A one-dimensional mixture of four Bose gases and one Fermi gas with contact repulsion

Spinless particles fill an infinite line, with ħ = 1, total density 1 and pair potentials λc δ(x − x′). We bound the ground-state energy per particle, E, at λ = 0.02, 0.1, 1 and 10.

Species | Density | Mass | c with A | c with B | c with C | c with D | c with E
A (boson) | 0.2 | 1 | 5 | 2 | 3 | 1 | 3
B (boson) | 0.3 | 4 | 2 | 4 | 3 | 3 | 1
C (boson) | 0.3 | 4 | 3 | 3 | 6 | 3 | 1
D (boson) | 0.1 | 0.5 | 1 | 3 | 3 | 4 | 1
E (fermion) | 0.1 | 1 | 3 | 1 | 1 | 1 | –

Bounds on E and e(γ) are rounded outwards (lower ones down, upper ones up). Gaps come from the printed numbers.

A Lieb–Liniger gas of density n, inverse mass μ and coupling g has the energy density μn³e(γ)/2, with γ = g/(μn). Here e rises from γ at weak coupling to π²/3, and is enclosed from its integral equation, at the unrounded γ. The lowest state of any symmetry is bosonic, so this is a lower bound for any set of species that share μ and g. Split H into such pieces, where the μ's of those that hold a species add to at most its 1/mass, and the g's of those that hold a pair to at most its λc. The pieces' energies add to a lower bound. Like fermions never meet, so their coupling counts as ∞.

λ | Piece | n | μ | g | γ | e(γ) ≥ | Energy
0.02 | ABCDE | 1 | 0.067 | 0.02 | 0.299 | 0.2350 | 0.007873
0.02 | ABC | 0.8 | 0.056 | 0.02 | 0.446 | 0.3326 | 0.004768
0.02 | BCD | 0.7 | 0.048 | 0.02 | 0.595 | 0.4230 | 0.003482
0.02 | AC | 0.5 | 0.037 | 0.02 | 1.08 | 0.6782 | 0.001568
0.02 | AE | 0.3 | 0.16 | 0.04 | 0.833 | 0.5547 | 0.001198
0.02 | BD | 0.4 | 0.079 | 0.02 | 0.633 | 0.4448 | 0.001124
0.02 | CD | 0.4 | 0.026 | 0.02 | 1.92 | 1.023 | 0.000851
0.02 | C | 0.3 | 0.016 | 0.02 | 4.17 | 1.618 | 0.000349
0.02 | E | 0.1 | 0.773 | ∞ | ∞ | 3.289 | 0.001271
So E ≥ 0.02248.
0.1 | ABCDE | 1 | 0.085 | 0.1 | 1.18 | 0.72262 | 0.03071
0.1 | ABC | 0.8 | 0.062 | 0.1 | 2.02 | 1.0558 | 0.01676
0.1 | BCD | 0.7 | 0.05 | 0.1 | 2.86 | 1.3138 | 0.01127
0.1 | AC | 0.5 | 0.04 | 0.1 | 5.00 | 1.7688 | 0.00442
0.1 | AE | 0.3 | 0.802 | 0.2 | 0.831 | 0.55363 | 0.00599
0.1 | BD | 0.4 | 0.0528 | 0.1 | 4.73 | 1.7237 | 0.00291
0.1 | CD | 0.4 | 0.013 | 0.067 | 12.9 | 2.4802 | 0.00103
0.1 | D | 0.1 | 1.7992 | 0.033 | 0.183 | 0.15224 | 0.00014
0.1 | E | 0.1 | 0.113 | ∞ | ∞ | 3.2898 | 0.00019
So E ≥ 0.0734. Unused coupling: CC 0.133, CD 0.033.
1 | ABCDE | 1 | 0.16 | 1 | 6.25 | 1.951 | 0.1561
1 | ABC | 0.8 | 0.074 | 1 | 16.9 | 2.638 | 0.0500
1 | BCD | 0.7 | 0.012 | 0.83 | 98.8 | 3.160 | 0.0065
1 | AE | 0.3 | 0.762 | 2 | 8.75 | 2.213 | 0.0228
1 | A | 0.2 | 0.004 | 1 | 1250 | 3.279 | 0.0001
1 | B | 0.3 | 0.004 | 1.17 | 975 | 3.276 | 0.0002
1 | C | 0.3 | 0.004 | 3.17 | 2640 | 3.284 | 0.0002
1 | D | 0.1 | 1.828 | 2.17 | 11.9 | 2.427 | 0.0022
1 | E | 0.1 | 0.078 | ∞ | ∞ | 3.289 | 0.0001
So E ≥ 0.238. Unused coupling: AC 1, BC 0.17, BD 1.17, CD 1.17.
10 | ABCDE | 1 | 0.25 | 7.3 | 29.2 | 2.883 | 0.3604
10 | ADE | 0.4 | 0.75 | 2.7 | 9.00 | 2.234 | 0.0536
10 | D | 0.1 | 1 | 30 | 300 | 3.246 | 0.0016
So E ≥ 0.415. Unused coupling: AA 40, AB 12.7, AC 22.7, AE 20, BB 32.7, BC 22.7, BD 22.7, BE 2.7, CC 52.7, CD 22.7, CE 2.7.

From above, a group of species shares one Lieb–Liniger wavefunction, with μ averaged over its particles and g over its pairs. Groups that overlap are independent, and add the mean field λc n n′ for each two of their species. Separate domains divide the line; n is then the density inside one, and its energy is weighted by its share.

λ | Group | Domain (share) | n | μ | g | γ | e(γ) ≤ | Energy
0.02 | A | 1 (1) | 0.2 | 1 | 0.1 | 0.500 | 0.3660 | 0.001464
0.02 | BC | 1 (1) | 0.6 | 0.25 | 0.08 | 0.533 | 0.3863 | 0.010430
0.02 | D | 1 (1) | 0.1 | 2 | 0.08 | 0.400 | 0.3030 | 0.000303
0.02 | E | 1 (1) | 0.1 | 1 | ∞ | ∞ | 3.290 | 0.001645
Mean field adds 0.012600, so E ≤ 0.02645.
0.1 | A | 1 (0.3) | 2/3 | 1 | 0.5 | 0.750 | 0.51027 | 0.02268
0.1 | D | 1 (0.3) | 1/3 | 2 | 0.4 | 0.600 | 0.42582 | 0.00473
0.1 | BC | 2 (0.7) | 6/7 | 0.25 | 0.4 | 1.87 | 1.0032 | 0.05528
0.1 | E | 2 (0.7) | 1/7 | 1 | ∞ | ∞ | 3.2899 | 0.00336
Mean field adds 0.01524, so E ≤ 0.1013.
1 | A | 1 (0.34) | 10/17 | 1 | 5 | 8.50 | 2.193 | 0.0759
1 | D | 1 (0.34) | 5/17 | 2 | 4 | 6.80 | 2.020 | 0.0175
1 | BC | 2 (0.66) | 10/11 | 0.25 | 4 | 17.6 | 2.661 | 0.1649
1 | E | 2 (0.66) | 5/33 | 1 | ∞ | ∞ | 3.290 | 0.0038
Mean field adds 0.1497, so E ≤ 0.412.
10 | A | 1 (0.25) | 0.8 | 1 | 50 | 62.5 | 3.090 | 0.1978
10 | BC | 2 (0.47) | 60/47 | 0.25 | 40 | 125 | 3.188 | 0.3897
10 | D | 3 (0.15) | 2/3 | 2 | 40 | 30.0 | 2.894 | 0.1286
10 | E | 4 (0.13) | 10/13 | 1 | ∞ | ∞ | 3.290 | 0.0973
So E ≤ 0.814.

Method | λ = 0.02 | λ = 0.1 | λ = 1 | λ = 10
E ≥, pieces of one species (0.05 s per λ) | 0.00872 | 0.0209 | 0.036 | 0.039
E ≥, pieces of up to two species (0.2 s) | 0.01675 | 0.0484 | 0.114 | 0.138
E ≥, pieces of up to three species (0.4 s) | 0.02172 | 0.0685 | 0.192 | 0.276
E ≥, pieces of up to four species (0.5 s) | 0.02231 | 0.0726 | 0.228 | 0.349
E ≥, pieces of up to five species (0.6 s) | 0.02248 | 0.0734 | 0.238 | 0.415
E ≤, all independent | 0.02673 | 0.1110 | 0.937 | 9.040
E ≤, one group | 1.06921 | 1.0693 | 1.070 | 1.070
E ≤, all apart | 0.06326 | 0.1897 | 0.580 | 0.816
E ≤, best grouping | 0.02645 | 0.1013 | 0.412 | 0.814
best gap/upper bound | 15% | 28% | 42% | 49%